Sums of squares for the chain of ℤ₂ matter and link spins

Each cell n ∈ ℤ has two spins ½, with Pauli matrices (Xₙ, Yₙ, Zₙ) and (X′ₙ, Y′ₙ, Z′ₙ), and

H = Σₙ [−XₙZ′ₙXₙ₊₁ − 0.5 (Zₙ + X′ₙ) − 0.75 Z′ₙ].

Bound the ground-state energy per cell, e, by writing H as a constant plus squares.

Bounds are rounded outwards (lower ones down, upper ones up), but values after ≈ are rounded to the nearest. Gaps come from the printed numbers.

Term by term, e ≥ −2.75. Anticommuting terms do better: (−X₁Z′₁X₂ − 0.5Z₁)² = 1.25 and (−0.5X′₁ − 0.75Z′₁)² = 0.8125, so e ≥ −√1.25 − √0.8125 ≥ −2.020.

A square A†A has a nonnegative mean, and a Pauli string's lies in [−1, 1]. Write ≃ for equality once summed over translates.
A = X′₁ − 4Z₂ + 4Z′₁Z₂ has A†A = 33 − 32Z′₁ − 8X′₁Z₂.
B = 8 − 3X′₁ − 3Z₂ − 6X₁Z′₁X₂ has B†B = 118 − 48X′₁ − 48Z₂ + 18X′₁Z₂ − 96X₁Z′₁X₂ ≃ 118 − 48Z₁ − 48X′₁ + 18X′₁Z₂ − 96X₁Z′₁X₂.
The summand of H is then ≃ (3/128) A†A + (1/96) B†B − 769/384, so e ≥ −769/384 ≈ −2.0026.

A better choice:
C = 4 − 7X′₁ − 6iY′₁ − 2X₁Z′₁X₂ has C†C = 105 − 56X′₁ − 84Z′₁ + 24X₁X′₁X₂ − 16X₁Z′₁X₂.
D = 8 − 4Z₁ + 2iY′₁ − 7X₁Z′₁X₂ has D†D = 133 − 64Z₁ − 28X₁X′₁X₂ − 112X₁Z′₁X₂.
The summand of H is then ≃ (1/112) C†C + (3/392) D†D − 219/112 − (1/98) Z₁, so e ≥ −219/112 − 1/98 = −1541/784 ≈ −1.9656.

A better choice:
E = 2 − X′₁ − 2Z′₁ + X₁X₂ − X₁Z′₁X₂ has E†E = 11 − 4X′₁ − 10Z′₁ + 8X₁X₂ − 2X₁X′₁X₂ − 8X₁Z′₁X₂.
F = 12 − 4Z₂ − Z₂X′₂ − 8X₁X₂ − 3iY₁X₂ − 4X₁Z′₁X₂ has F†F = 250 − 48Z₁ + 64Z′₁ − 96Z₂ + 8X′₂ − 24Z₁Z′₁ − 24Z₂X′₂ − 192X₁X₂ − 24Y₁Y₂ − 96X₁Z′₁X₂ − 6Y₁Y₂X′₂ ≃ 250 − 144Z₁ + 8X′₁ + 64Z′₁ − 24Z₁X′₁ − 24Z₁Z′₁ − 192X₁X₂ − 24Y₁Y₂ − 96X₁Z′₁X₂ − 6Y₁Y₂X′₂.
G = 7 − 2Z₂ − 4X′₂ − 2iY′₂ + Y₁Y₂ − 6X₂Z′₂X₃ has G†G = 110 − 28Z₂ − 56X′₂ − 16Z′₂ + 16Z₂X′₂ + 14Y₁Y₂ + 24X₂X′₂X₃ − 84X₂Z′₂X₃ − 8Y₁Y₂X′₂ ≃ 110 − 28Z₁ − 56X′₁ − 16Z′₁ + 16Z₁X′₁ + 14Y₁Y₂ + 24X₁X′₁X₂ − 84X₁Z′₁X₂ − 8Y₁Y₂X′₂.
J = 1 + 3Z₂ + X′₂ + 2iY′₂ − 12Z₂X′₂ − 11iZ₂Y′₂ + 2iY₁X₂ has J†J = 284 − 62Z₂ − 70X′₂ − 268Z′₂ − 18Z₂X′₂ + 70Z₂Z′₂ − 12Y₁Y₂ + 8Y₁X₂Y′₂ + 48Y₁Y₂X′₂ ≃ 284 − 62Z₁ − 70X′₁ − 268Z′₁ − 18Z₁X′₁ + 70Z₁Z′₁ − 12Y₁Y₂ + 8Y₁X₂Y′₂ + 48Y₁Y₂X′₂.
The summand of H is then ≃ 0.0526 E†E + 0.00219 F†F + 0.0044 G†G + 0.00088 J†J − 1.86002 − 0.00688 Z₁ + 0.00088 X′₁ − 0.05792 Z′₁ − 0.002 Z₁X′₁ − 0.00904 Z₁Z′₁ − 0.00032 X₁X₂ + 0.00152 Y₁Y₂ − 0.0004 X₁X′₁X₂ + 0.00064 X₁Z′₁X₂ − 0.00704 Y₁X₂Y′₂ + 0.0061 Y₁Y₂X′₂, so e ≥ −1.95276, after subtracting the sizes of the leftover strings.

Matrix-product states of bond dimension χ give e ≤ −1.8898 (χ = 2 to 32). From its unrounded means, the best has ⟨E†E⟩ = 0.043, ⟨F†F⟩ = 3.4, ⟨G†G⟩ = 3.44 and ⟨J†J⟩ = 5.5. With their weights these contribute 0.0023 + 0.0074 + 0.0151 + 0.0048 = 0.0296 to its excess of about 0.0630 over −1.95276, and the leftover strings the rest. The best product state found has −1.88513, which puts the correlation energy at about 0.00467. Gaps to −1.8898 below are fractions of that.

A semidefinite program finds the best squares built from all strings, of limited length, in a window of sites (ordered 1, 1′, 2, …), with leftover terms of H bounded by their size:

most factors | most sites spanned | window | strings | e ≥ | gap | time
1 | 1 | 4 | 13 | −2.402 | 110× | 0.01 s
1 | 1 | 12 | 37 | −2.402 | 110× | 0.02 s
2 | 2 | 4 | 40 | −1.948 | 12× | 0.02 s
2 | 2 | 10 | 112 | −1.910 | 433% | 0.2 s
2 | 3 | 6 | 100 | −1.907 | 368% | 0.1 s
3 | 3 | 4 | 112 | −1.948 | 12× | 0.06 s
3 | 3 | 6 | 208 | −1.907 | 368% | 0.7 s
2 | 3 | 10 | 184 | −1.8932 | 73% | 1 s
3 | 4 | 6 | 397 | −1.907 | 368% | 4 s

So −1.8932 ≤ e ≤ −1.8898. The lower bound comes from the row (2, 3, 10), by a separate certificate that is not printed.

uncertified mean | best row's optimum | trial state
XₙZ′ₙXₙ₊₁ | 0.873 | 0.883
Zₙ | 0.313 | 0.287
X′ₙ | 0.306 | 0.301
Z′ₙ | 0.948 | 0.951
ZₙX′ₙ | 0.147 | 0.129
ZₙZ′ₙ | 0.283 | 0.261
XₙXₙ₊₁ | 0.902 | 0.915
YₙYₙ₊₁ | −0.092 | −0.042
XₙX′ₙXₙ₊₁ | 0.244 | 0.250